Three-index conditions on a few orbitals: chlorine nitrate (NClO₃), (8e, 7o)

The model geometry is planar Cs, with these bond lengths in Å: Cl–O1 1.69; N–O1 1.44; N–O2 1.17; N–O3 1.17. Angles: O2–N–O1 110°, O3–N–O1 116°, Cl–O1–N 116°. Dihedral: O2–N–O1–Cl 180°. H is the Coulomb Hamiltonian of 8 electrons in the 7 natural orbitals of a ¹A′ CASSCF/cc-pVDZ solution, with 20 inner orbitals (17 a′, 3 a″) kept full. This finite model is defined by its integrals in double precision, and its lower bounds say nothing about the continuum.

Orbitals (Cs labels; main atomic weights):
1 (a″): π(N–O2, N–O3); N 2p 51%, O3 2p 36%
2 (a′): σ(N–O2); O2 2p 56%, N 2p 27%
3 (a′): σ(Cl–O1); O1 2p 57%, Cl 3p 40%
4 (a″): nonbonding π; O2 2p 60%, O3 2p 37%
5 (a″): π*(N–O2, N–O3); N 2p 44%, O2 2p 27%
6 (a′): σ*(Cl–O1); Cl 3p 53%, O1 2p 33%
7 (a′): σ*(N–O2); O2 2p 34%, N 2s 23%, N 2p 22%

The determinant Φ with occupations |2222000⟩ lies at −738.2978 hartree. E is H's lowest singlet eigenvalue, in millihartree (mEh) from there, and −E will be called the correlation energy. On which orbitals must T1 and T2′ be imposed to mend the DQG lower bound?

Energy bounds are rounded outwards (lower ones down, upper ones up). The gaps and percentages that follow come from the printed numbers.

⟨H⟩ is linear in the one- and two-electron density matrices (the moments), so its minimum under conditions that every state obeys is a lower bound, here certified in interval arithmetic. The minimizing moments are called the optimum. With annihilators a, occupations n = a†a and their total N, ⟨B†B⟩ ≥ 0 for any linear combination B of monomials aa (D), a†a† (Q) or a†a (G). For aaa (T1) or a†aa (T2), the three-electron terms cancel in ⟨B†B + BB†⟩ ≥ 0. T2′ is ⟨B†B + CC†⟩ ≥ 0, where C is of type a†aa and B adds single annihilators to it. The moments are spin-invariant, and obey the sum rules ⟨X(N − 8)⟩ = ⟨XS_z⟩ = 0 for X = 1 or a†a.

Full CI (254 ¹A′ functions) gives a state Ψ with the leading weights |2222000⟩ 0.920, |2220200⟩ 0.029, |2202020⟩ 0.025, |2121101⟩ 0.0069, |0222200⟩ 0.0058, |2022002⟩ 0.0045 and occupations 1.982, 1.977, 1.946, 1.931, 0.087, 0.054, 0.023. Ψ proves E ≤ −119.115 and is numerically exact, so a lower bound's gap to that is its own slack. DQG gives E ≥ −123.78 in 0.2 s, a gap of 4.665 mEh, or 3.9% of the correlation energy.

Restricted to k orbitals, T1 and T2′ are matrices with one row for each operator, or k(2k² − k + 1) spin-adapted rows. The DQG optimum, with (uncertified) occupations 1.978, 1.975, 1.945, 1.926, 0.093, 0.058, 0.025, violates them by over 10⁻⁵ on 10 of the 21 pairs, 32 of the 35 triples and 35 of the 35 quadruples of orbitals. An eigenvalue is the least value of a condition's mean square over B with coefficients of norm 1. Each line below adds the conditions on one of the most violated sets to DQG, or on all sets of a size at once, as separate matrices.
orbitals | rows | lowest eigenvalue | E ≥ | DQG gap closed
{6,7} | 14 | −0.0024 | −123.77 | 0.2%
{1,3} | 14 | −0.0011 | −123.78 | 0%
{1,4,5} | 48 | −0.0032 | −123.43 | 7.5%
{3,5,6} | 48 | −0.0032 | −123.45 | 7.1%
{2,6,7} | 48 | −0.0031 | −123.69 | 1.9%
{1,4,5,6} | 116 | −0.0085 | −123.35 | 9.2%
{1,3,4,6} | 116 | −0.0063 | −123.51 | 5.8%
{2,3,5,6} | 116 | −0.0059 | −123.36 | 9.0%
{1,3,5,6} | 116 | −0.0057 | −123.39 | 8.4%
all pairs | 294 | – | −123.73 | 1.1%
all triples | 1680 | – | −122.83 | 20%
all quadruples | 4060 | – | −121.82 | 42%

Now grow the best of those quadruples, 1 [π(N–O2, N–O3)], 4 [nonbonding π], 5 [π*(N–O2, N–O3)] and 6 [σ*(Cl–O1)], by adding each time the orbital that exposes the lowest eigenvalue. The DQG optimum violates T1 on the set. Take B₁ = a₄↑a₁↓a₁↑ and B₂ = a₅↓a₅↑a₄↑ (braces are anticommutators).
rounded mean of | Ψ | DQG
{B₁†, B₁} = n₁↑n₁↓n₄↑ + (1−n₁↑)(1−n₁↓)(1−n₄↑) = 1 − n₁↑ − n₁↓ − n₄↑ + n₁↑n₁↓ + n₁↑n₄↑ + n₁↓n₄↑ | 0.9543 | 0.9535
{B₂†, B₂} = n₄↑n₅↑n₅↓ + (1−n₄↑)(1−n₅↑)(1−n₅↓) | 0.0067 | 0.0060
{B₁†, B₂} = [n₄↑ + (1−n₄↑)]a†₁↑a†₁↓a₅↓a₅↑ = a†₁↑a†₁↓a₅↓a₅↑ | −0.0759 | −0.0862
In the last column the cross term's size exceeds the Cauchy–Schwarz limit √(0.9535×0.0060) = 0.0756. For B = B₁ + 9B₂, ⟨B†B + BB†⟩ = 0.9535 + 81×0.0060 − 18×0.0862 = −0.1121, against 0.1308 in Ψ.
The DQG optimum violates T2′ on the set. Take B₁ = a†₅↓a₄↑a₁↑, B₂ = a†₄↓a₅↑a₁↑ and B₃ = a†₄↓a₄↑a₁↑.
rounded mean of | Ψ | DQG
{B₁†, B₁} = n₁↑n₄↑(1−n₅↓) + (1−n₁↑)(1−n₄↑)n₅↓ = n₅↓ + n₁↑n₄↑ − n₁↑n₅↓ − n₄↑n₅↓ | 0.9508 | 0.9502
{B₂†, B₂} = n₁↑(1−n₄↓)n₅↑ + (1−n₁↑)n₄↓(1−n₅↑) | 0.0310 | 0.0314
{B₃†, B₃} = n₁↑n₄↑(1−n₄↓) + (1−n₁↑)(1−n₄↑)n₄↓ | 0.0037 | 0.0027
{B₁†, B₂} = −[n₁↑ + (1−n₁↑)]a†₄↑a†₄↓a₅↓a₅↑ = −a†₄↑a†₄↓a₅↓a₅↑ | 0.1693 | 0.1720
{B₁†, B₃} = −[n₁↑n₄↑ − (1−n₁↑)(1−n₄↑)]a†₄↓a₅↓ = (1 − n₁↑ − n₄↑)a†₄↓a₅↓ | 0.0017 | 0.0030
{B₂†, B₃} = [n₁↑(1−n₄↓) − (1−n₁↑)n₄↓]a†₅↑a₄↑ = (n₁↑ − n₄↓)a†₅↑a₄↑ | 0.0014 | 0.0024
For B = B₁ − 6B₂ + 3B₃, the last column gives ⟨B†B + BB†⟩ = 0.9502 + 36×0.0314 + 9×0.0027 − 12×0.1720 + 6×0.0030 − 36×0.0024 = −0.0275, against 0.0283 in Ψ. With 116 rows on {1,4,5,6} (0.2 s), E ≥ −123.35: 9.2% of the DQG gap is closed.

Adding orbital 2, 3 or 7 would expose an eigenvalue of −0.0037, −0.0040 or −0.0035, so 3 [σ(Cl–O1)] is next. The previous optimum violates T1 on the enlarged set. Take B₁ = a₆↑a₃↑a₁↑ and B₂ = a₆↑a₄↑a₃↑.
rounded mean of | Ψ | optimum
{B₁†, B₁} = n₁↑n₃↑n₆↑ + (1−n₁↑)(1−n₃↑)(1−n₆↑) = 1 − n₁↑ − n₃↑ − n₆↑ + n₁↑n₃↑ + n₁↑n₆↑ + n₃↑n₆↑ | 0.0002 | 0.0005
{B₂†, B₂} = n₃↑n₄↑n₆↑ + (1−n₃↑)(1−n₄↑)(1−n₆↑) | 0.0002 | −0.0001
{B₁†, B₂} = −[n₃↑n₆↑ − (1−n₃↑)(1−n₆↑)]a†₁↑a₄↑ = (1 − n₃↑ − n₆↑)a†₁↑a₄↑ | 0.0000 | −0.0011
The last column's −0.0001 for B₂ is already impossible, and the cross term makes it worse. For B = B₁ + B₂, ⟨B†B + BB†⟩ = 0.0005 − 0.0001 − 2×0.0011 = −0.0018, against 0.0004 in Ψ.
The previous optimum violates T2′ on the enlarged set. For B = a†₅↓a₆↑a₃↑, {B†, B} = n₃↑(1−n₅↓)n₆↑ + (1−n₃↑)n₅↓(1−n₆↑) = n₅↓ − n₃↑n₅↓ + n₃↑n₆↑ − n₅↓n₆↑ has the mean 0.0002 in Ψ, but −0.0013 in that optimum. With 230 rows on {1,3,4,5,6} (0.4 s), E ≥ −122.94: 18% of the DQG gap is closed.

Adding orbital 2 or 7 would expose an eigenvalue of −0.0036 or −0.0043, so 7 [σ*(N–O2)] is next. The previous optimum violates T1 on the enlarged set. Take B₁ = a₇↓a₆↑a₃↑ and B₂ = a₇↑a₆↓a₃↑.
rounded mean of | Ψ | optimum
{B₁†, B₁} = n₃↑n₆↑n₇↓ + (1−n₃↑)(1−n₆↑)(1−n₇↓) = 1 − n₃↑ − n₆↑ − n₇↓ + n₃↑n₆↑ + n₃↑n₇↓ + n₆↑n₇↓ | 0.0001 | 0.0010
{B₂†, B₂} = n₃↑n₆↓n₇↑ + (1−n₃↑)(1−n₆↓)(1−n₇↑) | 0.0003 | 0.0007
{B₁†, B₂} = [n₃↑ + (1−n₃↑)]a†₆↑a†₇↓a₇↑a₆↓ = a†₆↑a†₇↓a₇↑a₆↓ | −0.0001 | 0.0013
In the last column the cross term's size exceeds the Cauchy–Schwarz limit √(0.0010×0.0007) = 0.0008. For B = B₁ − B₂, ⟨B†B + BB†⟩ = 0.0010 + 0.0007 − 2×0.0013 = −0.0009, against 0.0006 in Ψ.
The previous optimum violates T2′ on the enlarged set. For B = a†₇↓a₆↓a₃↑, {B†, B} = n₃↑n₆↓(1−n₇↓) + (1−n₃↑)(1−n₆↓)n₇↓ = n₇↓ + n₃↑n₆↓ − n₃↑n₇↓ − n₆↓n₇↓ has the mean 0.0005 in Ψ, but −0.0006 in that optimum. With 402 rows on {1,3,4,5,6,7} (0.8 s), E ≥ −121.99: 38% of the DQG gap is closed.

Orbital 2 [σ(N–O2)] comes last. With 644 rows on {1,2,3,4,5,6,7} (2.3 s), E ≥ −119.322: 96% of the DQG gap is closed, and 0.207 mEh (0.17% of the correlation energy) is left.

Leaving one orbital out loses part of the full gain, from DQG to T1 and T2′ on all orbitals:
orbital | occupation in Ψ | E ≥ | share of the full gain lost
1 [π(N–O2, N–O3)] | 1.982 | −122.28 | 66%
2 [σ(N–O2)] | 1.977 | −121.99 | 60%
3 [σ(Cl–O1)] | 1.946 | −120.778 | 33%
4 [nonbonding π] | 1.931 | −121.95 | 59%
5 [π*(N–O2, N–O3)] | 0.087 | −121.70 | 53%
6 [σ*(Cl–O1)] | 0.054 | −120.670 | 30%
7 [σ*(N–O2)] | 0.023 | −121.85 | 57%